Cutting planes from counting electrons and coupling spins: some out-of-plane π and unpaired electrons of V(CO)₃ with its V–C2, V–C4 and V–C6 bonds stretched to 2.25 Å

V(CO)₃, trigonal planar at the metal, with its V–C2, V–C4 and V–C6 bonds stretched from 1.92 to 2.25 Å. It lies in the xz plane. Bond lengths in Å: C2–O3, C4–O5, C6–O7 1.15. We keep 9 electrons in 9 delocalized ROHF/6-31G orbitals of the quartet, named by their main parts, and freeze the other 56. Filled in the mean field: 1 = πy(C4–O5) + πy(C6–O7), 2 = πy(C4–O5) − πy(C6–O7), 3 = πy(C2–O3). Half filled: 4 = dxy(V), 5 = dyz(V), 6 = d(V). Empty: 7 = πy*(C4–O5) + πy*(C6–O7), 8 = πy*(C4–O5) − πy*(C6–O7), 9 = πy*(C2–O3).

H = Σ h_pq E_pq + ½ Σ (pq|rs)(E_pq E_rs − δ_qr E_ps), where E_pq = a_p†a_q + b_p†b_q, and a and b annihilate up and down electrons. Our bounds are for this finite model, defined by these rounded integrals, with h_pq = h_qp, (pq|rs) = (qp|rs) = (rs|pq) and all others zero. Repulsion integrals under 8 were replaced by their mean field. All energies are in millihartree.
h11 = −2192, h22 = −2193, h33 = −2091, h44 = −2691, h55 = −2694, h66 = −2584, h77 = −1844, h88 = −1837, h99 = −1746, h15 = 25, h17 = −14, h19 = 8, h24 = −18, h28 = −12, h35 = −14, h37 = 19, h39 = −15, h48 = 87, h57 = −35, h59 = 49, h79 = 2
(11|11) = 359, (11|22) = 359, (11|33) = 99, (11|44) = 174, (11|55) = 170, (11|66) = 182, (11|77) = 312, (11|88) = 316, (11|99) = 113, (22|22) = 360, (22|33) = 99, (22|44) = 174, (22|55) = 170, (22|66) = 181, (22|77) = 312, (22|88) = 316, (22|99) = 113, (33|33) = 612, (33|44) = 168, (33|55) = 175, (33|66) = 164, (33|77) = 118, (33|88) = 110, (33|99) = 516, (44|44) = 709, (44|55) = 657, (44|66) = 595, (44|77) = 217, (44|88) = 224, (44|99) = 208, (55|55) = 714, (55|66) = 599, (55|77) = 212, (55|88) = 217, (55|99) = 219, (66|66) = 590, (66|77) = 222, (66|88) = 227, (66|99) = 204, (77|77) = 334, (77|88) = 339, (77|99) = 136, (88|88) = 346, (88|99) = 128, (99|99) = 549
(12|12) = 261, (17|17) = 75, (18|18) = 74, (27|27) = 73, (28|28) = 76, (39|39) = 149, (45|45) = 27, (46|46) = 23, (48|48) = 12, (56|56) = 24, (78|78) = 216, (79|79) = 14
(11|17) = −52, (11|24) = −11, (11|28) = −52, (11|39) = 9, (11|48) = 16, (11|57) = −11, (11|79) = −30, (22|17) = −52, (22|24) = −11, (22|28) = −52, (22|39) = 9, (22|48) = 16, (22|57) = −11, (22|79) = −30, (33|17) = 9, (33|28) = 9, (33|35) = −17, (33|37) = −19, (33|39) = −109, (33|48) = −8, (33|57) = 10, (33|59) = 25, (33|79) = 60, (44|15) = −8, (44|17) = 32, (44|24) = 13, (44|28) = 31, (44|35) = 10, (44|39) = 29, (44|48) = −71, (44|57) = 34, (44|59) = −47, (55|15) = −8, (55|17) = 31, (55|24) = 12, (55|28) = 30, (55|35) = 11, (55|39) = 32, (55|48) = −65, (55|57) = 39, (55|59) = −52, (66|17) = 30, (66|24) = 11, (66|28) = 30, (66|35) = 9, (66|39) = 29, (66|48) = −54, (66|57) = 28, (66|59) = −42, (77|17) = 14, (77|28) = 15, (77|39) = 11, (77|48) = 12, (77|57) = −9, (77|79) = −30, (88|17) = 15, (88|28) = 16, (88|39) = 11, (88|48) = 12, (88|57) = −9, (88|79) = −32, (99|17) = 11, (99|28) = 11, (99|39) = 16, (99|48) = −11, (99|57) = 12, (99|59) = 22, (99|79) = 61
(12|14) = −13, (12|18) = −60, (12|25) = 9, (12|27) = −61, (12|29) = 8, (12|47) = 25, (12|58) = −15, (12|78) = 205, (12|89) = −30, (14|18) = 10, (14|27) = 10, (17|19) = −11, (17|24) = 10, (17|28) = 75, (18|27) = 74, (18|29) = −11, (19|28) = −11, (24|28) = 10, (27|29) = −11, (35|39) = 13, (37|39) = 22, (47|78) = 25, (58|78) = −15, (78|89) = −32

How far can a lower bound on the energy E of the lowest quartet be raised by linear inequalities that can be derived by hand, with no new matrix conditions? The variational 2-RDM (two-electron reduced density matrix) lower bound, or bootstrap, is a semidefinite program. Its unknowns are the one- and two-body moments (expectation values), and it minimizes ⟨H⟩ under conditions that the true state meets. The moments that it finds, the minimizer, need not be those of any state. They can be taken real, and averaged over spin rotations and the changes of orbitals' signs that leave H unchanged. For an open shell, averaging over rotations makes the program smaller but the bound weaker. We start with the sum rules ⟨N⟩ = 9, ⟨E_pq N⟩ = 9⟨E_pq⟩ and ⟨S²⟩ = 15/4, and with ⟨O†O⟩ ≥ 0 for every O that removes two electrons (the P condition), adds two (Q) or moves one (G). At each step we try several further conditions, and keep the cheapest that gains at least two thirds as much as the best.

For orbital 1, say, α1 = a1†a1, β1 = b1†b1, α1′ = 1 − α1, n1 = E11, q1 = n1 − 1, S1 is its spin, and z1, s1 and d1 project on zero, single and double occupation. A configuration lists the number of electrons in each orbital. The upper bound comes from a trial state, here the lowest quartet eigenvector, at −13063.277. Its main configurations, with their weights rounded down, are 222111000 92.1%, 220111002 2.3%, 112111110 2.2%, 022111200 0.56%, 202111020 0.56%, 202111200 0.54%. Numbers are computed in floating point unless they are called proved. Proved bounds are rounded outwards. Unproved energies and gains can be off by 1 in their last digit, as we round them so that they add up. Working uses the printed numbers, an expectation value given without working uses the unrounded moments, and a 0 may be a small number rounded.

Step 1. P, Q and G give −13068.779, which leaves a gap of 5.502. We show a few of the moments, rounded, in units of 10⁻⁴. We mostly pick ones that differ a lot from the trial state's, or that a test below depends on.
moment | meaning | trial state | minimizer
d9 | πy*(C2–O3) doubly occupied | 243 | 276
S2·S6 | spin correlation of orbital 2 and d(V) | 0 | 123
S4·S8 | spin correlation of dxy(V) and orbital 8 | 0 | −264
S5·S9 | spin correlation of dyz(V) and πy*(C2–O3) | −1 | −224
S6·S7 | spin correlation of d(V) and orbital 7 | 1 | 100
E84 | an electron from dxy(V) to orbital 8 | 65 | 152
E95 | an electron from dyz(V) to πy*(C2–O3) | 45 | 138
Against the trial state, the minimizer changes the terms of H that move no electrons by +10.96. Among the others, it saves most on moving an electron from dxy(V) to orbital 8 (−4.96), then an electron from dyz(V) to πy*(C2–O3) (−3.56), then two electrons from orbitals 1 and 2 to orbitals 7 and 8 (−2.95).

To find the numbered tests, we scan thousands of simple inequalities at the minimizer, and pick a few that it breaks, favouring short ones with a large estimated gain. For contrast, we sometimes add one that it meets.

(1) The spin of dyz(V) can couple to πy*(C2–O3) only while that holds one electron, and S5·S9 is −¾ in a singlet and ¼ in a triplet. So S5·S9 ≥ −¾ s9.
⟨¾ s9 + S5·S9⟩ = ¾(49) + (−224) ≈ −187, which is impossible. The trial state gives 32. Mixing in 187/219 ≈ 85% of the trial state would repair it, so alone it can close at most that much of the gap.

(2) While d(V) holds one electron, the other orbitals have spin 1 or 2, to make 3/2 in all. Then S6·S = ½(S² + S6² − (S − S6)²) is 5/4 or −¾. So S6·S ≤ (5/4) s6.
⟨S6·S⟩ = ⟨¾ s6 + S1·S6 + S2·S6 + S3·S6 + S4·S6 + S5·S6 + S6·S7 + S6·S8 + S6·S9⟩ = ¾(9952) + 93 + 123 + 88 + 2487 + 2486 + 100 + 96 + 60 = 12997
⟨(5/4) s6 − S6·S⟩ = (5/4)(9952) − 12997 = −557, which is impossible. The trial state gives 0.

(3) Let T = S3 + S6, the spin of πy(C2–O3) and d(V), and R = S − T. They must couple to spin 3/2, so T·S = ½(S² + T² − R²) is 0 if T² = 0, and otherwise has these ranges: T² = ¾, −¾ to 5/4; T² = 2, −3/2 to 5/2. So 1 + 2 T² − 2 T·S ≥ 0.
⟨T·R⟩ = ⟨S1·S3 + S2·S3 + S3·S4 + S3·S5 + S3·S7 + S3·S8 + S3·S9 + S1·S6 + S2·S6 + S4·S6 + S5·S6 + S6·S7 + S6·S8 + S6·S9⟩ = 2 + 1 + 86 + 38 + (−7) + 6 + (−17) + 93 + 123 + 2487 + 2486 + 100 + 96 + 60 = 5554
With T·S = T² + T·R, ⟨1 + 2 T² − 2 T·S⟩ = ⟨1 − 2 T·R⟩ = 10000 − 2(5554) = −1108, which is impossible. The trial state gives 28.4.

A triangle inequality says that the probabilities of an occupation pattern on three spin orbitals and of its opposite have a nonnegative sum.
A condition's cost is its number of Lagrange multipliers: one for an equation or inequality, and r(r + 1)/2 for each spin block with r rows, which makes 10044 for P, Q and G. Its gain is the rise in the bound when we add it and solve again.
condition | cost | gain
(1) alone | 1 | 0.357
(2) alone | 1 | 0.492
(3) alone | 1 | 0.487
(2) for every choice of orbitals | 9 | 0.793
(3) for every choice of orbitals | 36 | 0.771
(1) for every choice of orbitals | 72 | 0.447
all triangle inequalities | 1632 | 0.712
We keep (2) for every choice of orbitals, and the gap falls to 4.709.

Step 2.
moment | meaning | trial state | minimizer
d9 | πy*(C2–O3) doubly occupied | 243 | 269
S2·S5 | spin correlation of orbital 2 and dyz(V) | 1 | 97
S4·S8 | spin correlation of dxy(V) and orbital 8 | 0 | −170
S5·S9 | spin correlation of dyz(V) and πy*(C2–O3) | −1 | −171
E84 | an electron from dxy(V) to orbital 8 | 65 | 137

(4) Let F be the part of H on orbital 1 and d(V), with the mean field of electrons outside (2 in orbital 2, 2 in orbital 3, 1 in orbital 4, 1 in orbital 5), which makes h11 = −1193, h66 = −723.5 and h16 = 0.
Diagonalizing it for each number of electrons and spin that can occur there, and rounding down to eighths, shows that F is at least: (0, 0) 0, (1, ½) −1193, (2, 0) −2027, (2, 1) −1734.5, (3, ½) −2386.5, (4, 0) −2156.
With X = n1 + n6 − 3 and T = S1 + S6, it follows that F ≥ L = −2664.5 + 159 X + 349 X² + 370 T². This is a subsystem constraint.
As plain numbers, the minimizer has ⟨F⟩ = −2340.64, ⟨X⟩ = −0.0596, ⟨X²⟩ = 0.1081 and ⟨T²⟩ = 0.7891, so ⟨F − L⟩ = −2340.64 + 2664.5 − 159(−0.0596) − 349(0.1081) − 370(0.7891) ≈ 3.64, so it holds. The trial state gives 12.43.

(5) W = 3 S5·S9 − S6·S9 vanishes unless πy*(C2–O3) has an unpaired electron. If only orbital 5 has one too, W ≥ −9/4, and if only 6 has, W ≥ −¼. If both have, W is ½ in the quartet and −½ ± ½√13 in the doublets. So, rounding down, W ≥ −(19/8) s9.
⟨(19/8) s9 + 3 S5·S9 − S6·S9⟩ = (19/8)(46) + 3(−171) − 3 ≈ −407, which is impossible. The trial state gives 99. So alone it can close at most 407/506 ≈ 80% of the gap.

(6) X = β1′ + β2′ + β5 − α1′ − α2′ takes integer values, so X(X − 1) ≥ 0.
⟨½X(X − 1)⟩ = ⟨α1′ + α2′ − α1′β1′ + α1′α2′ − β1′α2′ − α1′β2′ + β1′β2′ − α1′β5 + β1′β5 − α2′β2′ − α2′β5 + β2′β5⟩ = 288 + 291 − 175 + 82 − 179 − 179 + 82 − 180 + 131 − 179 − 189 + 124 = −83, which is impossible. The trial state gives 18.6. So alone it can close at most 83/101.6 ≈ 82% of the gap.

(7) The spin of πy*(C2–O3) can't pair fully with dyz(V) and orbital 8 at once. They have spin j ≤ 1, and its product with a spin ½ is at least −(j + 1)/2. So S9·(S5 + S8) ≥ −s9.
⟨s9 + S5·S9 + S8·S9⟩ = 46 + (−171) + (−11) = −136, which is impossible. The trial state gives 39. So alone it can close at most 136/175 ≈ 78% of the gap.

condition | cost | gain
(5) alone | 1 | 0.126
(6) alone | 1 | 0.148
(7) alone | 1 | 0.152
(3) for every choice of orbitals | 36 | 0.109
(6) for every choice of orbitals | 252 | 0.215
(7) for every choice of orbitals | 252 | 0.277
all triangle inequalities | 1632 | 0.471
The last addition has cut the gain of (3) for every choice of orbitals from 0.771 to 0.109. We keep all triangle inequalities, and the gap falls to 4.238.

Step 3.
moment | meaning | trial state | minimizer
S1·S4 | spin correlation of orbital 1 and dxy(V) | 0 | 89
S1·S6 | spin correlation of orbital 1 and d(V) | 0 | 120
S3·S5 | spin correlation of πy(C2–O3) and dyz(V) | 0 | 18
S4·S8 | spin correlation of dxy(V) and orbital 8 | 0 | −166
E84 | an electron from dxy(V) to orbital 8 | 65 | 145

(8) The spin of orbital 8 can't pair fully with dxy(V) and orbital 7 at once. They have spin j ≤ 1. So S8·(S4 + S7) ≥ −s8.
⟨s8 + S4·S8 + S7·S8⟩ = 225 + (−166) + (−120) = −61, which is impossible. The trial state gives 84. So alone it can close at most 61/145 ≈ 42% of the gap.

(9) X = β1′ + β2′ + β4 − α1′ − α2′ takes integer values, so X(X − 1) ≥ 0.
⟨½X(X − 1)⟩ = ⟨α1′ + α2′ − α1′β1′ + α1′α2′ − β1′α2′ − α1′β2′ + β1′β2′ − α1′β4 + β1′β4 − α2′β2′ − α2′β4 + β2′β4⟩ = 285 + 288 − 172 + 80 − 177 − 177 + 80 − 165 + 106 − 175 − 175 + 117 = −85, which is impossible. The trial state gives 18.8. So alone it can close at most 85/103.8 ≈ 82% of the gap.

(10) The spin of dyz(V) can couple to πy(C2–O3) only while that holds one electron. So S3·S5 ≤ ¼ s3.
⟨¼ s3 − S3·S5⟩ = ¼(27) − 18 = −11.25, which is impossible. The trial state gives 4.7. So alone it can close at most 11.25/15.95 ≈ 71% of the gap.

condition | cost | gain
(8) alone | 1 | 0.019
(9) alone | 1 | 0.115
(10) alone | 1 | 0.048
(8), (9) and (10) | 3 | 0.165
(10) for every choice of orbitals | 72 | 0.108
(8) for every choice of orbitals | 252 | 0.024
(9) for every choice of orbitals | 252 | 0.165
(7) for every choice of orbitals | 252 | 0.024
(6) for every choice of orbitals | 252 | 0.165
We keep (9) alone, and the gap falls to 4.123.

Step 4.
moment | meaning | trial state | minimizer
z3 | πy(C2–O3) empty | 258 | 279
n7n9 | electrons in orbital 7 times electrons in πy*(C2–O3) | 42 | 534
q5n9 | excess electrons in dyz(V) times electrons in πy*(C2–O3) | 4 | −58
S2·S5 | spin correlation of orbital 2 and dyz(V) | 1 | 89
E84 | an electron from dxy(V) to orbital 8 | 65 | 139
Against the trial state, the minimizer changes the terms of H that move no electrons by +7.70. Among the others, it saves most on moving an electron from dxy(V) to orbital 8 (−2.72), then two electrons from orbitals 1 and 2 to orbitals 7 and 8 (−2.52), then an electron from dyz(V) to orbital 7 (−2.05).

(11) X = α5 + β5 + α9 + β9 − β3′ − 1 takes integer values, so X(X − 1) ≥ 0.
⟨½X(X − 1)⟩ = ⟨1 + 2 β3′ − α5 − β5 − α9 − β9 − β3′α5 − β3′β5 − β3′α9 − β3′β9 + α5β5 + α5α9 + β5α9 + α5β9 + β5β9 + α9β9⟩ = 10000 + 2(293) − 4995 − 4995 − 293 − 293 − 142 − 130 − 273 − 285 + 19 + 122 + 142 + 142 + 122 + 265 = −8, which is impossible. The trial state gives 1.1.

(12) W = S3·S7 − 3 S3·S5 vanishes unless πy(C2–O3) has an unpaired electron. If only orbital 7 has one too, W ≥ −¾, and if only 5 has, W ≥ −¾. If both have, W is −½ in the quartet and ½ ± ½√13 in the doublets. So, rounding down, W ≥ −(11/8) s3.
⟨(11/8) s3 + S3·S7 − 3 S3·S5⟩ = (11/8)(27) + (−7) − 3(18) ≈ −23.9, which is impossible. The trial state gives 26. So alone it can close at most 23.9/49.9 ≈ 48% of the gap.

(13) The spin of dyz(V) can couple to orbital 2 only while that holds one electron. So S2·S5 ≤ ¼ s2.
⟨¼ s2 − S2·S5⟩ = ¼(226) − 89 = −32.5, which is impossible. The trial state gives 63. So alone it can close at most 32.5/95.5 ≈ 34% of the gap.

condition | cost | gain
(11) alone | 1 | 0.018
(12) alone | 1 | 0.031
(13) alone | 1 | 0.012
(11), (12) and (13) | 3 | 0.060
(13) for every choice of orbitals | 72 | 0.074
(10) for every choice of orbitals | 72 | 0.074
(11) for every choice of orbitals | 252 | 0.022
(6) for every choice of orbitals | 252 | 0.050
We keep (11), (12) and (13), and the gap falls to 4.063.

One more scan finds no promising inequality that differs much from the earlier tests, so we stop.

Erdahl's T1 condition is ⟨O†O + OO†⟩ ≥ 0 for any sum O of products of three annihilators. The three-body terms cancel. T2 is like T1, but for products of a creator followed by two annihilators. T2′ extends T2 by letting each of its two squares add its own single annihilators, on any of the same orbitals, to O.
These four additions cost 1645, and close 26% of the gap. Leaving out each addition in turn would lose 0.677, 0.491, 0.115 and 0.060. For comparison, P, Q and G would leave 0.655 with all of T1 at a cost of 32490, or 0.049 with all of T2′ at a cost of 332028. On top of all of T2′, our inequalities would add next to nothing.

For the member of the multiplet with Sz = S, which S₊ annihilates, instead of the average over rotations, P, Q and G alone would cost 29151 and leave an energy gap of 0.781.

For the conditions that we kept, the Lagrange multipliers write H as a constant plus terms with nonnegative expectation values (a sum-of-squares certificate, too long to print). Rounding them and the trial state, checking in exact arithmetic and rounding the result outwards proves −13067.340 ≤ E ≤ −13063.277.
Evaluating the certificate in the trial state shows where the remaining gap is, rounded so as to add up: 1.024 in P, 0.432 in Q, 2.358 in G, 0.001 in (2) for every choice of orbitals, 0.116 in all triangle inequalities, 0.046 in (9) and 0.086 in (11), (12) and (13).